An off-centre donor in a flat parabolic wire and a perpendicular magnetic field

The confinement has ω_x = 1, and B = 1 lies along z. In effective atomic units and without spin, H = ½(p + A)² + ½(x − 2)² − 1/r, with A = (0, x). Enclose E, the second level, in the 2D continuum.

Bounds, including intermediate ones, are rounded outwards (lower ones down, upper ones up). Gaps and percentages come from the printed numbers.

Expanded, H = H₀ − 1/r with H₀ = ½p² + x² − 2x + x p_y + 2. Its normal modes have Ω⁴ − 2Ω² = 0, or Ω = 0 and 1.4142. So its spectrum starts at E₀ ≈ 0.7071.

Giving 0.095p² to the attraction puts its level n = 3/2 at −(2/9)/0.19. Then H₀ − 0.095p² has Ω⁴ − 1.62Ω² = 0, or Ω = 0 and 1.2728; and a classical minimum of −19/31, so it's at least 0.0234. Together, E ≥ −1.1462.

To prove E ≥ ε, show that H − ε has at most one negative eigenvalue. For a share t of the kinetic energy, write H − ε = [t(p² + λ²)/2 − 1/r] + W. The bracket is diagonal in the Sturmians, which are Coulomb functions with the common exponent λ and ⟨1/r⟩ = 1. Its entries are tλn − 1, with n = radial nodes + |m| + ½, so only the first few are negative. If W ≥ 0, then W ≥ WP(PWP)⁻¹PW for any projector P (Aronszajn), and with P on a few Sturmians that leaves a finite matrix.

Now P takes all Sturmians with n ≤ N. The upper bound is Rayleigh–Ritz's in the same shells, with its own λ, and both are checked in interval arithmetic.
N | functions | λ | t | lower | upper | gap/binding | seconds, given λ
3/2 | 4 | 3 | 0.14 | −0.37 | 2.0 | 6.2 | 0.01
5/2 | 9 | 3 | 0.102 | −0.05 | 1.4 | 3.8 | 0.02
9/2 | 25 | 3 | 0.071 | 0.19 | 0.73 | 1.4 | 0.02
13/2 | 49 | 3 | 0.062 | 0.264 | 0.49 | 0.59 | 0.02
19/2 | 100 | 4 | 0.039 | 0.293 | 0.360 | 0.17 | 0.03
27/2 | 196 | 4 | 0.0375 | 0.311 | 0.3276 | 0.043 | 0.2
39/2 | 400 | 4 | 0.0366 | 0.3218 | 0.32333 | 0.0040 | 0.6
51/2 | 676 | 4 | 0.036 | 0.32303 | 0.32315 | 3.1e-4 | 1
With E₀ ≈ 0.707107, the binding energy obeys 0.38395 ≤ E₀ − E ≤ 0.38408, and relative gaps use its lower end. The earlier lower bound falls short of the best upper one by 383% (shared kinetic energy). For a host like ZnO (mass 0.27, permittivity 8) the energy unit is 115 meV, so this level lies about 44.2 meV below E₀ at 268 T.

Keeping only the lowest angular momenta, at N = 27/2 and the same λ, with t searched afresh:
max abs(m) | its weight in ψ at N = 51/2 (uncertified) | lower | upper
0 | 0.0919 | −1.3 | 3.6
1 | 0.0630 | −0.40 | 1.7
2 | 0.1199 | −0.08 | 1.05
3 | 0.1922 | 0.10 | 0.75
4 | 0.2129 | 0.19 | 0.56

The best Ritz function's moments (uncertified) are ⟨1/r⟩ ≈ 0.705, ⟨x²⟩ ≈ 3.89, ⟨y²⟩ ≈ 2.27, ⟨x⟩ ≈ 1.81 and ⟨L_z⟩ ≈ −3.44.

Other levels, bounded the same way:
sector | level | lower | upper | level − E ≥ | ≤
all states | 1 | −0.14602 | −0.14601 | −0.46917 | −0.46904

Varying B:
B | E₀ | binding at least | at most
0.35 | 0.5297 | 0.27935 | 0.27969
0.7 | 0.6103 | 0.33940 | 0.34007
1 | 0.7071 | 0.38395 | 0.38408
1.4 | 0.8602 | 0.4279 | 0.4330